Whole electrons as constraints: TeO⁻ as its bond stretches, (9e, 6o)

The bond length is set to r = 1.95, 3.9, 4.9 and 6.2 Å. At each point H is the Coulomb Hamiltonian of 9 electrons in the 6 active orbitals of a ²B₁ CASSCF/def2-SVP (core potential on Te) solution, with 12 inner orbitals (7 a₁, 1 a₂, 2 b₁, 2 b₂) kept full. This finite model is defined by its integrals in double precision, and its lower bounds say nothing about the continuum.

The active orbitals are rotated to diagonalize their Löwdin population on one side of the bond, A (Te), assigned to A if that exceeds ½, and made natural within each side. At 6.2 Å, A has orbitals 1, 2 and 3 of these (C2v labels):
1 (b₁): Te 5pπ
2 (b₂): Te 5pπ
3 (a₁): Te 5pσ
4 (b₂): O 2pπ
5 (a₁): O 2pσ
6 (b₁): O 2pπ

E(r) is H's lowest doublet eigenvalue, in millihartree (mEh) from −341.796 hartree, and the stretching energy is E(6.2 Å) − E(1.95 Å). Do the density-matrix lower bounds share out fractions of an electron, and what does it buy to forbid that?

Energy bounds are rounded outwards (lower ones down, upper ones up). The gaps and percentages that follow come from the printed numbers, and are rounded up where marked ≤.

⟨H⟩ is linear in the one- and two-electron density matrices (the moments), so its minimum under conditions that every state obeys is a lower bound, here certified in interval arithmetic. The minimizing moments are called the optimum. With annihilators a, occupations n = a†a and their total N, ⟨B†B⟩ ≥ 0 for any linear combination B of monomials aa (D), a†a† (Q) or a†a (G). For aaa (T1) or a†aa (T2), the three-electron terms cancel in ⟨B†B + BB†⟩ ≥ 0. With S_z = S = 1/2, the sum rules are ⟨X(N↑ − 5)⟩ = ⟨X(N↓ − 4)⟩ = ⟨XS₊⟩ = 0 for X = 1 or a†a.

A count K, meaning a sum of occupations with integer coefficients, has integer eigenvalues, so ⟨(K − j)(K − j − 1)⟩ ≥ 0 for every whole j. This cut is linear in the moments. It says that if ⟨K⟩ has the fractional part f, then K's variance is at least f(1 − f), where G only asks for 0.

Full CI gives a numerically exact trial state Ψ, and a stretching energy of 60.621 mEh. Each lower bound below is followed by its gap to the trial energy, as a share of that. N_A counts the active electrons on A, and is listed by its mean and variance (rounded and uncertified). A ! marks a variance that no state could have.
r | E ≤ | N_A in Ψ | E ≥ by DQG | its N_A | E ≥ by DQG+T1+T2 | its N_A
1.95 Å | 0.277 | 4.400, 0.384 | −2.05 (3.8%) | 4.397, 0.360 | 0.276 (≤ 0.0017%) | 4.400, 0.384
3.9 Å | 58.953 | 4.991, 0.011 | 46.40 (21%) | 4.802, 0.006 ! | 47.68 (19%) | 4.803, 0.005 !
4.9 Å | 60.546 | 5.000, 0.001 | 42.70 (29%) | 4.783, 0.000 ! | 43.78 (28%) | 4.783, 0.000 !
6.2 Å | 60.898 | 5.000, 0.000 | 39.2 (36%) | 4.768, 0.000 ! | 40.3 (34%) | 4.768, 0.000 !
So at 6.2 Å, DQG and DQG+T1+T2 share the charge between the sides as no state or mixture of states could.

At 6.2 Å, Ψ has the leading weights |221211⟩ 1.00 (digits are occupations), and the mean occupations 2.00, 2.00, 1.00, 2.00, 1.00, 1.00. The DQG optimum has 2.00, 1.39, 1.38, 2.00, 1.12, 1.12. Another doublet lies within 1 mEh of Ψ, so a difference in occupations need not be an error. A search over coefficients 0 and ±1 now adds, one at a time, cuts that are violated by over 0.001 (n with no arrow counts both spins). Each line describes the optimum under the cuts above it, only the first few are shown, and a sum marked ≈ was taken before rounding. From DQG, each line's cut is the best of up to six tried, except an opening one for N_A.

From DQG, where E ≥ 39.2:
K = N_A = n₁ + n₂ + n₃ has the mean 1.999 + 1.389 + 1.380 ≈ 4.768 and, from its terms' variances and covariances, the variance 0.001 + 0.238 + 0.236 + 2(0.000 + 0.000 − 0.236) ≈ 0.000, below 0.768×0.232 = 0.178 (in Ψ, 5.000 and 0.000). Imposing ⟨(K − 4)(K − 5)⟩ ≥ 0 gives E ≥ 60.896, with 99.99% of the gap closed.

From DQG+T1+T2, where E ≥ 40.3:
K = N_A = n₁ + n₂ + n₃ has the mean 4.768 and the variance 0.000, below 0.768×0.232 = 0.178 (in Ψ, 5.000 and 0.000). Imposing ⟨(K − 4)(K − 5)⟩ ≥ 0 gives E ≥ 60.896, with 99.99% of the gap closed.

At 3.9 Å, the orbitals are 1 [Te 5pπ, b₁], 2 [Te 5pπ, b₂], 3 [Te 5pσ, a₁], 4 [O 2pπ, b₂], 5 [O 2pσ, a₁] and 6 [O 2pπ, b₁], with the first 3 on A. Ψ has the leading weights |221211⟩ 0.988, |220221⟩ 0.0098, |212121⟩ 0.0013, |222201⟩ 0.00089, and the mean occupations 2.00, 2.00, 0.99, 2.00, 1.01, 1.00. The DQG optimum has 1.99, 1.44, 1.38, 2.00, 1.10, 1.10.

From DQG, where E ≥ 46.40:
K = N_A = n₁ + n₂ + n₃ has the mean 1.986 + 1.441 + 1.375 ≈ 4.802 and, from its terms' variances and covariances, the variance 0.014 + 0.247 + 0.245 + 2(−0.008 − 0.006 − 0.236) ≈ 0.006, below 0.802×0.198 = 0.159 (in Ψ, 4.991 and 0.011). Imposing ⟨(K − 4)(K − 5)⟩ ≥ 0 gives E ≥ 58.492, with 96% of the gap closed.
K = n₃↑ + n₆↑ − n₃↓ − n₅↓ has the mean 0.3376 and the variance 0.2222, below 0.3376×0.6624 = 0.2236 (in Ψ, 0.3302 and 0.2216). Imposing ⟨K(K − 1)⟩ ≥ 0 gains next to nothing.

From DQG+T1+T2, where E ≥ 47.68:
K = N_A = n₁ + n₂ + n₃ has the mean 4.803 and the variance 0.005, below 0.803×0.197 = 0.158 (in Ψ, 4.991 and 0.011). Imposing ⟨(K − 4)(K − 5)⟩ ≥ 0 gives E ≥ 58.679, with 98% of the gap closed.
K = n₄ + n₅↓ + n₆ has the mean 3.1901 and the variance 0.1519, below 0.1901×0.8099 = 0.1540 (in Ψ, 3.1849 and 0.1508). Imposing ⟨(K − 3)(K − 4)⟩ ≥ 0 gives E ≥ 58.767, with 98% of the gap closed so far.

The lower bounds after a few rounds of such cuts, with the share of each gap that the cut for N_A alone closes, and that all of them close (– if the search found none violated by over 0.001, or there was no gap):
r | DQG and cuts | N_A alone | all cuts | DQG+T1+T2 and cuts | N_A alone | all cuts
1.95 Å | −2.05 (3.8%) | – | – | 0.276 (≤ 0.0017%) | – | –
3.9 Å | 58.493 (0.76%) | 96% (E ≥ 58.492) | 96% | 58.767 (0.31%) | 98% (E ≥ 58.679) | 98%
4.9 Å | 60.521 (0.041%) | 99.9% (E ≥ 60.521) | 99.9% | 60.529 (0.028%) | 99.9% (E ≥ 60.529) | 99.9%
6.2 Å | 60.896 (≤ 0.0033%) | 99.99% (E ≥ 60.896) | 99.99% | 60.896 (≤ 0.0033%) | 99.99% (E ≥ 60.896) | 99.99%

At 6.2 Å, DQG with cuts (0.3 s, the whole search included) is tighter than DQG+T1+T2 without (1.0 s). In this orbital space the stretching energy is at least 39.2 − 0.277 = 38.923 mEh by DQG, and at least 60.896 − 0.277 = 60.619 by DQG+T1+T2 and cuts.